Covering a molecule with small reduced density matrices: 8 electrons in 8 orbitals of acrylonitrile with its C3–N bond stretched to 1.65 Å

Acrylonitrile (C₃H₃N, SMILES C=CC#N, with its heavy atoms numbered from the left), with its C3–N bond stretched from 1.15 to 1.65 Å. It lies in the xy plane. Bond lengths in Å: C1–C2 1.33. We keep 8 electrons in 8 delocalized RHF/6-31G* orbitals, named by their main parts, and freeze the other 20. Filled in the mean field: 1 = s(N), 2 = πz(C1–C2) + πz(C3–N), 3 = π(C3–N), 4 = πz(C1–C2) − πz(C3–N). Empty: 5 = πz*(C3–N) − πz*(C1–C2), 6 = π*(C3–N), 7 = πz*(C3–N) + πz*(C1–C2), 8 = σ*(C3–N).

H = Σ h_pq E_pq + ½ Σ (pq|rs)(E_pq E_rs − δ_qr E_ps), where E_pq = a_p†a_q + b_p†b_q, and a and b annihilate up and down electrons. Our bounds are for this finite model, defined by these rounded integrals, with h_pq = h_qp, (pq|rs) = (qp|rs) = (rs|pq) and all others zero. Repulsion integrals under 15 were replaced by their mean field. All energies are in millihartree.
h11 = −3679, h22 = −2207, h33 = −3019, h44 = −2726, h55 = −2463, h66 = −2692, h77 = −1902, h88 = −3043, h18 = 85, h24 = 382, h25 = −36, h27 = 34, h36 = 372, h45 = −515, h47 = −40, h57 = −476
(11|11) = 722, (11|22) = 194, (11|33) = 513, (11|44) = 431, (11|55) = 370, (11|66) = 408, (11|77) = 218, (11|88) = 567, (22|22) = 390, (22|33) = 237, (22|44) = 273, (22|55) = 312, (22|66) = 297, (22|77) = 393, (22|88) = 258, (33|33) = 483, (33|44) = 383, (33|55) = 347, (33|66) = 442, (33|77) = 258, (33|88) = 512, (44|44) = 375, (44|55) = 353, (44|66) = 365, (44|77) = 291, (44|88) = 436, (55|55) = 366, (55|66) = 365, (55|77) = 333, (55|88) = 397, (66|66) = 508, (66|77) = 323, (66|88) = 490, (77|77) = 417, (77|88) = 291, (88|88) = 662
(13|13) = 79, (14|14) = 62, (15|15) = 49, (16|16) = 47, (18|18) = 76, (24|24) = 74, (25|25) = 68, (27|27) = 81, (34|34) = 15, (36|36) = 149, (38|38) = 27, (45|45) = 123, (47|47) = 56, (48|48) = 21, (57|57) = 110, (58|58) = 22, (68|68) = 34
(11|18) = 50, (11|24) = −107, (11|25) = −30, (11|36) = −184, (11|45) = 194, (11|47) = 61, (11|57) = 124, (22|18) = −23, (22|24) = 46, (22|25) = 29, (22|27) = −34, (22|36) = 55, (22|45) = −56, (22|47) = −37, (22|57) = −40, (33|18) = −28, (33|24) = −89, (33|36) = −81, (33|45) = 99, (33|57) = 106, (44|18) = −24, (44|24) = −55, (44|36) = −47, (44|45) = 69, (44|57) = 65, (55|18) = −22, (55|24) = −27, (55|27) = 19, (55|45) = 19, (55|57) = 35, (66|18) = −36, (66|24) = −79, (66|25) = 58, (66|27) = 16, (66|36) = 33, (66|45) = 26, (66|47) = −40, (66|57) = 106, (77|18) = −25, (77|24) = 37, (77|25) = 31, (77|27) = −32, (77|36) = 55, (77|45) = −53, (77|47) = −39, (77|57) = −34, (88|18) = −49, (88|24) = −112, (88|25) = 22, (88|36) = −70, (88|45) = 111, (88|57) = 138
(12|14) = −18, (12|15) = −16, (13|16) = −60, (13|38) = −16, (14|15) = 55, (14|17) = 25, (15|17) = 23, (18|36) = −18, (24|25) = −27, (24|27) = −16, (24|36) = 19, (24|45) = −51, (24|57) = −86, (25|27) = −22, (25|36) = 51, (25|45) = −18, (25|47) = −57, (25|57) = 42, (27|36) = 17, (27|45) = −34, (27|47) = 19, (36|45) = −100, (36|47) = −58, (45|47) = 36, (45|57) = 56, (47|57) = −22, (58|78) = 15

We want to raise a lower bound on the energy E of the lowest singlet by treating small clusters of orbitals exactly. Which clusters should they be, and how much does it matter that they agree where they overlap? The variational 2-RDM (two-electron reduced density matrix) lower bound, or bootstrap, is a semidefinite program. Its unknowns are the one- and two-body moments (expectation values), and it minimizes ⟨H⟩ under conditions that the true state meets. The moments that it finds, the minimizer, need not be those of any state. They can be taken real, and averaged over spin rotations and the changes of orbitals' signs that leave H unchanged. We start with the sum rules ⟨N⟩ = 8, ⟨E_pq N⟩ = 8⟨E_pq⟩ and ⟨S²⟩ = 0, and with ⟨O†O⟩ ≥ 0 for every O that removes two electrons (the P condition), adds two (Q) or moves one (G). At each step we try several further conditions, and keep the cheapest that gains at least two thirds as much as the best.

For orbital 1, say, α1 = a1†a1, β1 = b1†b1, α1′ = 1 − α1, n1 = E11, m1 = 2 − n1, S1 is its spin, and z1 and s1 project on zero and single occupation. A configuration lists the number of electrons in each orbital. The upper bound comes from a trial state, here the lowest singlet eigenvector, at −13792.691. Its main configurations, with their weights rounded down, are 22220000 80.1%, 22202000 4.4%, 22020200 3.2%, 22111100 2.8%, 21211010 2.3%, 22120100 1.1%. Numbers are computed in floating point unless they are called proved. Proved bounds are rounded outwards. Unproved energies and gains can be off by 1 in their last digit, as we round them so that they add up. Working uses the printed numbers, an expectation value given without working uses the unrounded moments, and a 0 may be a small number rounded.

Step 1. P, Q and G give −13813.575, which leaves a gap of 20.884. We show a few of the moments, rounded, in units of 10⁻⁴. We mostly pick ones that differ a lot from the trial state's, or that a test below depends on.
moment | meaning | trial state | minimizer
m2n5 | holes in orbital 2 times electrons in orbital 5 | 738 | 1072
m2n7 | holes in orbital 2 times electrons in orbital 7 | 792 | 1176
m3n6 | holes in π(C3–N) times electrons in π*(C3–N) | 2297 | 3262
n5n6 | electrons in orbital 5 times electrons in π*(C3–N) | 739 | 1268
S3·S4 | spin correlation of π(C3–N) and orbital 4 | 16 | 179
S4·S6 | spin correlation of orbital 4 and π*(C3–N) | −17 | −251
E53E64 | electrons from π(C3–N) to orbital 5 and from orbital 4 to π*(C3–N) | −1847 | −2755
Against the trial state, the minimizer changes the terms of H that move no electrons by +32.22. Among the others, it saves most on moving two electrons from π(C3–N) and orbital 4 to orbital 5 and π*(C3–N) (−13.00), then a pair from π(C3–N) to π*(C3–N) (−10.12), then an electron from orbital 2 to orbital 5 (−7.16).
With K = n5 + n6 + n7 + n8 electrons excited, ⟨K(K − 1)⟩/⟨K⟩ would be 1 for double excitations alone. It is 1.24 in the trial state and 1.76 in the minimizer, whose excitations come in larger bunches.

Erdahl's T1 condition is ⟨O†O + OO†⟩ ≥ 0 for any sum O of products of three annihilators. The three-body terms cancel. T2 is like T1, but for products of a creator followed by two annihilators. The negative eigenvalues of the whole T1 matrix, over spin orbitals, add up to −7246 in those units, with most weight on products of the orbitals 346 (6%), 257 (6%), 456 (6%) and 267 (6%). Those of T2 add up to −33699, led by 5†36 (2%), 3†45 (2%), 6†45 (2%) and 6†36 (2%).

To find the numbered tests, we scan thousands of simple inequalities at the minimizer, and pick a few that it breaks, favouring short ones with a large estimated gain.

(1) This tests the amplitude for moving two electrons from orbitals 4 and 5 to π(C3–N) and π*(C3–N) with the T2 operators u = b5†a3a6, v = b6†a4a6 and w = b3†a3a4, writing (u,v) for ⟨u†v + vu†⟩.
(u,u) = ⟨α3β5′α6 + α3′β5α6′⟩ = ⟨α6 + α3′β5 − α3′α6 − β5α6⟩ = 993 + 255 − 988 − 300 = −40, which is already impossible
(v,v) = ⟨α4α6β6′ + α4′α6′β6⟩ = ⟨α6 − α4′α6 + α4′β6 − α6β6⟩ = 993 − 366 + 198 − 624 = 201
(w,w) = ⟨α3β3′α4 + α3′β3α4′⟩ = ⟨β3′ − α3′β3′ + α3′α4′ − β3′α4′⟩ = 998 − 657 + 325 − 205 = 461
(u,v) = ⟨−a3†b6†b5a4⟩ = 136
(u,w) = ⟨−a6†b3†b5a4⟩ = 151
(v,w) = ⟨a3†b6†b3a6⟩ = 345
For O = 4u − 3v + w, (O,O) = 16(−40) + 9(201) + 461 − 24(136) + 8(151) − 6(345) = −2496, which is impossible. The trial state gives 857.

(2) X = α5 + α7 − α2′ takes integer values, so X(X − 1) ≥ 0.
⟨½X(X − 1)⟩ = ⟨α2′ − α2′α5 − α2′α7 + α5α7⟩ = 460 − 352 − 275 + 110 = −57, which is impossible. The trial state gives 0.3.

We can ask that a few orbitals have a positive reduced density matrix, with only the electron numbers and spins that the other orbitals can complete. Its higher moments are new unknowns, shared with any other condition on those orbitals.
A condition's cost is its number of Lagrange multipliers: one for an equation or inequality, and r(r + 1)/2 for each spin block with r rows, which makes 6304 for P, Q and G. Its least eigenvalue is that of its matrix at the current minimizer, in the moments' units, with a row for each distinct product of operators. Its gain is the rise in the bound when we add it and solve again. A density matrix has a row for each allowed state. Higher moments are chosen to make the least eigenvalue as large as possible, even where kept conditions share them.
We rank the small sets of orbitals by an estimate of their gain, and try the leading ones and a few others. Once we have kept two sets of four orbitals, we rank only sets of three, and try a set of four only if a test points to it or it was a runner-up in the last step.
condition | cost | least eigenvalue | gain
density matrix of {1,3,8} | 105 | −3.7 | 0.795
density matrix of {2,4,7} | 105 | −7.3 | 1.025
density matrix of {2,5,7} | 105 | −4.6 | 1.553
density matrix of {3,4,6} | 105 | −7.8 | 0.746
density matrix of {3,4,8} | 105 | −1.1 | 0.013
density matrix of {2,4,5,7} | 945 | −3.3 | 3.432
density matrix of {3,4,5,6} | 945 | −4.3 | 1.419
We keep the density matrix of {2,4,5,7}, and the gap falls to 17.452.

T2′ extends T2 by letting each of its two squares add its own single annihilators, on any of the same orbitals, to O. Braces limit O to some orbitals. Doublet or quartet limits O to that spin. An independent density matrix keeps its higher moments to itself, which matters only if it has two or more orbitals in common with another. Occupation probabilities are only the diagonal of a density matrix: each pattern of up and down electrons on the orbitals gets a nonnegative probability. Three-positivity is ⟨O†O⟩ ≥ 0 for every O with terms of degree one and three, with the three-body moments as new unknowns.
How much of that density matrix was needed? Each of these follows from it, and is tried in its place.
condition | cost | least eigenvalue | gain | part of its gain
occupation probabilities of {2,4,5,7} | 136 | −0.89 | 0.407 | 12%
T1 on {2,4,5,7} | 220 | −103 | 2.858 | 83%
quartet T2 on {2,4,5,7} | 300 | −109 | 2.437 | 71%
density matrices of {2,4,5}, {2,4,7}, {2,5,7} and {4,5,7} | 420 | −10 | 2.172 | 63%
independent density matrices of {2,4,5}, {2,4,7}, {2,5,7} and {4,5,7} | 420 | – | 1.999 | 58%
T2′ on {2,4,5,7} | 2928 | −212 | 3.095 | 90%
T1 on {2,4,5,7} plus T2′ on {2,4,5,7} | 3148 | – | 3.130 | 91%
three-positivity on {2,4,5,7} | 5732 | −165 | 3.426 | over 99%

Step 2. The unit is now 10⁻³.
moment | meaning | trial state | minimizer
z3 | π(C3–N) empty | 43 | 63
m3n6 | holes in π(C3–N) times electrons in π*(C3–N) | 230 | 319
S3·S4 | spin correlation of π(C3–N) and orbital 4 | 2 | 21
S4·S6 | spin correlation of orbital 4 and π*(C3–N) | −2 | −22
E53E64 | electrons from π(C3–N) to orbital 5 and from orbital 4 to π*(C3–N) | −185 | −295
⟨K(K − 1)⟩/⟨K⟩ is 1.59, against 1.24 in the trial state.

(3) W = S3·S6 − S3·S4 vanishes unless π(C3–N) has an unpaired electron. If only orbital 6 has one too, W ≥ −¾, and if only 4 has, W ≥ −¼. If both have, W is 0 in the quartet and ±½√3 in the doublets. So, rounding down, W ≥ −⅞ s3.
⟨⅞ s3 + S3·S6 − S3·S4⟩ = ⅞(70) + (−54) − 21 = −13.75, which is impossible. The trial state gives 6.1.

(4) This tests the amplitude for moving a pair from π(C3–N) to orbital 4 with the T2 operators u = a4†a3a6, v = b3†b4a6 and w = b4†a3b6.
(u,u) = ⟨α3α4′α6 + α3′α4α6′⟩ = ⟨α3′ − α3′α4′ − α3′α6 + α4′α6⟩ = 98 − 35 − 98 + 34 = −1, which is already impossible
(v,v) = ⟨β3′β4α6 + β3β4′α6′⟩ = ⟨β4′ − β3′β4′ + β3′α6 − β4′α6⟩ = 110 − 35 + 62 − 19 = 118
(w,w) = ⟨α3β4′β6 + α3′β4β6′⟩ = ⟨α3′ − α3′β4′ − α3′β6 + β4′β6⟩ = 98 − 21 − 62 + 34 = 49
(u,v) = ⟨a4†b4†b3a3⟩ = −27
(u,w) = ⟨a4†b6†b4a6⟩ = 15
(v,w) = 0
For O = 5u + v − w, (O,O) = 25(−1) + 118 + 49 + 10(−27) − 10(15) − 2(0) = −278, which is impossible. The trial state gives 84.

condition | cost | least eigenvalue | gain if independent | gain
density matrix of {1,3,8} | 105 | −0.35 | – | 0.793
density matrix of {1,6,8} | 105 | −0.33 | – | 0.568
density matrix of {3,4,6} | 105 | −1.3 | – | 0.855
density matrix of {3,4,7} | 105 | −0.55 | 0.037 | 0.038
density matrix of {1,3,6,8} | 945 | −0.16 | – | 2.446
density matrix of {1,4,6,8} | 945 | −0.10 | – | 1.279
We keep the density matrix of {1,3,6,8}, and the gap falls to 15.006.

Step 3.
moment | meaning | trial state | minimizer
m3m4 | holes in π(C3–N) times holes in orbital 4 | 68 | 109
m3n6 | holes in π(C3–N) times electrons in π*(C3–N) | 230 | 315
S3·S4 | spin correlation of π(C3–N) and orbital 4 | 2 | 21
S4·S6 | spin correlation of orbital 4 and π*(C3–N) | −2 | −22
E53E64 | electrons from π(C3–N) to orbital 5 and from orbital 4 to π*(C3–N) | −185 | −306
⟨K(K − 1)⟩/⟨K⟩ is 1.51, against 1.24 in the trial state.

The negative eigenvalues of T1 add up to −389, led by 456 (8%), 345 (8%), 267 (6%) and 237 (6%). Those of T2 add up to −1827, led by 4†36 (4%), 3†45 (3%), 5†36 (3%) and 6†36 (3%).

(5) This tests the amplitude for moving two electrons from orbitals 4 and 5 to π(C3–N) and π*(C3–N) with the T2 operators u = a4†a3a6, v = b4†a3b6 and w = b6†b5a6.
(u,u) = ⟨α3α4′α6 + α3′α4α6′⟩ = ⟨α3′ − α3′α4′ − α3′α6 + α4′α6⟩ = 98 − 34 − 97 + 32 = −1, which is already impossible
(v,v) = ⟨α3β4′β6 + α3′β4β6′⟩ = ⟨α3′ − α3′β4′ − α3′β6 + β4′β6⟩ = 98 − 20 − 61 + 32 = 49
(w,w) = ⟨β5α6β6′ + β5′α6′β6⟩ = ⟨β6 + β5α6 − β5β6 − α6β6⟩ = 98 + 25 − 36 − 62 = 25
(u,v) = ⟨a4†b6†b4a6⟩ = 14
(u,w) = ⟨a3†b6†b5a4⟩ = −12
(v,w) = 0
For O = 4u − v + w, (O,O) = 16(−1) + 49 + 25 − 8(14) + 8(−12) − 2(0) = −150, which is impossible. The trial state gives 48.

condition | cost | least eigenvalue | gain if independent | gain
density matrix of {1,3,5} | 105 | 0.01 | 0.000 | 0.000
density matrix of {2,3,4} | 105 | −1.0 | 0.115 | 0.117
density matrix of {3,4,6} | 105 | −1.4 | 0.626 | 0.631
density matrix of {3,5,6} | 105 | −1.0 | 0.209 | 0.209
density matrix of {3,4,5,6} | 945 | −0.50 | 1.784 | 1.975
We keep the density matrix of {3,4,5,6}, and the gap falls to 13.031.

In one more step we solve with 4 conditions, but the one that we would keep narrows the gap by under 1%. We stop without it.

These three additions cost 2835. Leaving out each addition in turn would lose 4.124, 2.439 and 1.975. For comparison, P, Q and G would leave 12.995 with all of T1 at a cost of 15792, or 6.340 with all of T2′ at a cost of 164856.

For the conditions that we kept, the Lagrange multipliers write H as a constant plus terms with nonnegative expectation values (a sum-of-squares certificate, too long to print). Rounding them and the trial state, checking in exact arithmetic and rounding the result outwards proves −13805.723 ≤ E ≤ −13792.691.
Evaluating the certificate in the trial state shows where the remaining gap is, rounded so as to add up: 0.431 in P, 0.606 in Q, 9.716 in G, 0.605 in the density matrix of {2,4,5,7}, 0.258 in the density matrix of {1,3,6,8} and 1.415 in the density matrix of {3,4,5,6}.